Bazley's bounds for two electrons on a 4-sphere

Two electrons on the surface of a 4-sphere in ℝ⁵ have H = −½(∇₁² + ∇₂²) + V, with V = 3/r along the chord r, for unit radius. For a radius of 3 bohr the energy is E/9 hartree. E is the lowest level of symmetry ³D°, whose states are functions of r times (x₁y₂ − x₂y₁)(z₁ + z₂) + (x₁z₂ − x₂z₁)(y₁ + y₂).

Bounds are rounded outwards (lower ones down, upper ones up). Gaps come from the printed numbers.

Write the state as f(r) times the free state with orbital momenta 1 and 2. On f, H = 7 + K + V, and means ⟨…⟩ have the weight r⁵(4 − r²)³ on [0, 2]. Here Krᵏ = ¼k(k + 12) rᵏ − k(k + 4) rᵏ⁻², so Kr² = −12 + 7r² and Kr⁴ = −32r² + 16r⁴. ⟨Krᵏ⟩ = 0 and ⟨r⟩ = 1280/1001 give ⟨r⁻¹⟩ = 64/77, ⟨r²⟩ = 12/7, ⟨r³⟩ = 1024/429, ⟨r⁴⟩ = 24/7, ⟨r⁵⟩ = 12288/2431, ⟨r⁶⟩ = 160/21, ⟨r⁷⟩ = 49152/4199, ⟨r⁸⟩ = 128/7 and ⟨r⁹⟩ = 65536/2261.

K has eigenfunctions f₀ = 1, f₁ = 1 − (7/12)r² and f₂ = 1 − (4/3)r² + (3/8)r⁴, at 0, 7 and 16, and ⟨f₁²⟩ = ⟨1 − (7/6)r² + (49/144)r⁴⟩ = 1 − 2 + 7/6 = 1/6 and ⟨f₂²⟩ = ⟨1 − (8/3)r² + (91/36)r⁴ − r⁶ + (9/64)r⁸⟩ = 1 − 32/7 + 26/3 − 160/21 + 18/7 = 1/21. If P projects on the first n, Schwarz's inequality gives Bazley's V ≥ P(PV⁻¹P)⁻¹P. K plus this smaller operator is an n × n matrix with all other levels untouched, so its levels are lower bounds. V⁻¹ = r/3 needs
⟨f₀|r|f₀⟩ = ⟨r⟩ = 1280/1001
⟨f₀|r|f₁⟩ = ⟨r − (7/12)r³⟩ = 1280/1001 − 1792/1287 = −1024/9009
⟨f₁|r|f₁⟩ = ⟨r − (7/6)r³ + (49/144)r⁵⟩ = 1280/1001 − 3584/1287 + 12544/7293 = 32768/153153
⟨f₀|r|f₂⟩ = ⟨r − (4/3)r³ + (3/8)r⁵⟩ = 1280/1001 − 4096/1287 + 4608/2431 = −1280/153153
⟨f₁|r|f₂⟩ = ⟨r − (23/12)r³ + (83/72)r⁵ − (7/32)r⁷⟩ = 1280/1001 − 5888/1287 + 42496/7293 − 10752/4199 = −5120/171171
⟨f₂|r|f₂⟩ = ⟨r − (8/3)r³ + (91/36)r⁵ − r⁷ + (9/64)r⁹⟩ = 1280/1001 − 8192/1287 + 7168/561 − 49152/4199 + 9216/2261 = 177920/2909907.
Normalized, V⁻¹ ≈ [[0.4262, −0.09281, −0.01277], [−0.09281, 0.4279, −0.1119], [−0.01277, −0.1119, 0.4280]], which is inverted before rounding.
n = 1 gives the level 3/(1280/1001) ≈ 2.346 < 7, so E − 7 ≥ 2.346.
For n = 2, inverting and adding K gives [[2.4624, 0.5340], [0.5340, 9.4528]], with lowest eigenvalue 5.9576 − √(3.4952² + 0.5340²) ≈ 2.422 < 16, so E − 7 ≥ 2.421.
For n = 3, inverting and adding K gives [[2.4834, 0.5989, 0.2307], [0.5989, 9.6529, 0.7116], [0.2307, 0.7116, 18.5294]], with lowest eigenvalue 2.432 < 27, so E − 7 ≥ 2.431.

From above, ⟨1/r − (7/12)r⟩ = 64/77 − 320/429 = 256/3003 and ⟨1/r − (7/6)r + (49/144)r³⟩ = 64/77 − 640/429 + 3136/3861 = 4096/27027 give the Ritz matrix [[2.494, 0.626], [0.626, 9.728]], with lowest eigenvalue 6.111 − √(3.617² + 0.626²) ≈ 2.440. Here are the bounds on E − 7, with gaps relative to V's shift of this level, about 2.44.
n | lower | upper | gap
1 | 2.346 | 2.494 | 6.1%
2 | 2.421 | 2.440 | 0.78%
4 | 2.4344 | 2.4364 | 0.082%
8 | 2.43599 | 2.43614 | 0.0061%
16 | 2.4361150 | 2.4361227 | 0.00032%
32 | 2.43612204 | 2.43612237 | 1.4×10⁻⁵%
Even functions miss the cusp f′(0)/f(0) = 3/5. Inner projections and Rayleigh–Ritz on 4 powers of r, odd ones included (10 ms), give 2.436122310 ≤ E − 7 ≤ 2.436122370. Altogether 9.436122310 ≤ E ≤ 9.43612237.